A stack of six layers of electrons and holes

Fermions with the Coulomb interaction fill parallel planes, each with density 1/(πr_s²) and a neutralizing background in that plane, with no tunnelling. In Hartree units, we bound the ground-state energy per particle, ε, for d = 15, 40 and 80.

Layer | Height z | Charge | r_s | Flavours | Principal masses
1 | 0 | −1 | 50 | 4 | 5, 25
2 | d | −1 | 30 | 2 | 1, 4
3 | 2d | 1 | 50 | 2 | 2, 4
4 | 3d | 1 | 50 | 1 | 1
5 | 4d | −1 | 80 | 2 | 2, 18
6 | 5d | 1 | 40 | 4 | 5, 25

Bounds on ε are rounded outwards (lower ones down, upper ones up). Gaps and the trial's gain come from the printed numbers.

A layer with ν flavours has kinetic energy at least t = 1/(ν m r_s²), and its Fermi sea has the exchange energy −8/(3π√ν r_s), with m the masses' geometric mean and exchange reduced by the ellipse. From above, each layer is independently a sea, a polarized sea or a crystal (a polarized determinant of Gaussians on a triangular lattice). Let x be its share of the particles.

Layer | Share x | t | Exchange | Best state | Kinetic | Potential
1 | 576/4453 | 0.00000894 | −0.00816 | crystal | 0.000415 | −0.02165
2 | 1600/4453 | 0.000278 | −0.0194 | crystal | 0.00228 | −0.03470
3 | 576/4453 | 0.0000707 | −0.0119 | crystal | 0.000786 | −0.02133
4 | 576/4453 | 0.000400 | −0.0170 | crystal | 0.00131 | −0.02082
5 | 225/4453 | 0.0000130 | −0.00697 | crystal | 0.000313 | −0.01347
6 | 900/4453 | 0.0000140 | −0.0102 | crystal | 0.000649 | −0.02706
So Σxt = 0.00017 and ε ≤ −0.0255.

From below (Onsager, Lieb–Narnhofer), smear each charge of layer i, and its background, over a ball of radius Rᵢ, and let zᵢⱼ be the layers' distances. By Newton's theorem that can only lower repulsion, and leaves attraction alone if Rᵢ + Rⱼ ≤ zᵢⱼ. The smeared energy is positive, once the self-energies 3x/(5R) are added. A sheet's potential is −2πn|z|, so unsmearing the backgrounds costs xᵢ⟨|zᵢⱼ + h − h′| − zᵢⱼ⟩/r_s,j² for each ordered pair of layers, h and h′ being heights in their balls. Within a layer that's 18xR/(35r_s²). For hollow shells 3/5 and 18/35 become 1/2 and 2/3.

d = 15 | 1 | 2 | 3 | 4 | 5 | 6
R | 24.3 | 9.3 | 5.7 | 10.7 | 4.3 | 10.7
R/r_s | 0.49 | 0.31 | 0.11 | 0.21 | 0.054 | 0.27
self-energy | 0.00319 | 0.02318 | 0.01362 | 0.00725 | 0.00705 | 0.01133
own background | 0.00065 | 0.00191 | 0.00015 | 0.00028 | 0.00002 | 0.00070
Opposite charges about touch for 1–3 (24.3 + 5.7 ≤ 30), 2–3 (9.3 + 5.7 ≤ 15), 4–5 (10.7 + 4.3 ≤ 15) and 5–6 (4.3 + 10.7 ≤ 15). The overlap 1–2 (24.3 + 9.3 > 15) costs 0.00027. The remaining overlap 3–4 costs less than 0.00001. So ε ≥ 0.00017 − 0.06562 − 0.00371 − 0.00028, which certifies −0.0695.

d = 40 | 1 | 2 | 3 | 4 | 5 | 6
R | 44 | 22.3 | 17.7 | 27.1 | 12.9 | 27.1
R/r_s | 0.88 | 0.74 | 0.35 | 0.54 | 0.16 | 0.68
self-energy | 0.00176 | 0.00967 | 0.00438 | 0.00286 | 0.00235 | 0.00447
own background | 0.00117 | 0.00458 | 0.00047 | 0.00072 | 0.00005 | 0.00176
Opposite charges about touch for 2–3 (22.3 + 17.7 ≤ 40), 4–5 (27.1 + 12.9 ≤ 40) and 5–6 (12.9 + 27.1 ≤ 40). The overlap 1–2 (44 + 22.3 > 40) costs 0.00010. The remaining overlap 3–4 costs less than 0.00001. So ε ≥ 0.00017 − 0.02549 − 0.00875 − 0.00011, which certifies −0.0342.

d = 80 | 1 | 2 | 3 | 4 | 5 | 6
R | 54 | 32 | 48 | 43 | 37 | 43
R/r_s | 1.1 | 1.1 | 0.96 | 0.86 | 0.46 | 1.1
self-energy | 0.00144 | 0.00674 | 0.00162 | 0.00180 | 0.00082 | 0.00282
own background | 0.00144 | 0.00657 | 0.00128 | 0.00114 | 0.00015 | 0.00279
Opposite charges about touch for 2–3 (32 + 48 ≤ 80), 4–5 (43 + 37 ≤ 80) and 5–6 (37 + 43 ≤ 80). The overlaps 1–2 and 3–4 together cost less than 0.00001. So ε ≥ 0.00017 − 0.01524 − 0.01337 − 0.00001, which certifies −0.0285.

ε ≥ | d = 15 | d = 40 | d = 80
equal shells | −0.0700 (R = 7.5) | −0.0341 (R = 20) | −0.0302 (R = 33)
unequal shells | −0.0600 | −0.0326 | −0.0294
unequal balls | −0.0695 | −0.0342 | −0.0285
best gap/0.0257, the trial's gain over Σxt | 134% | 28% | 12%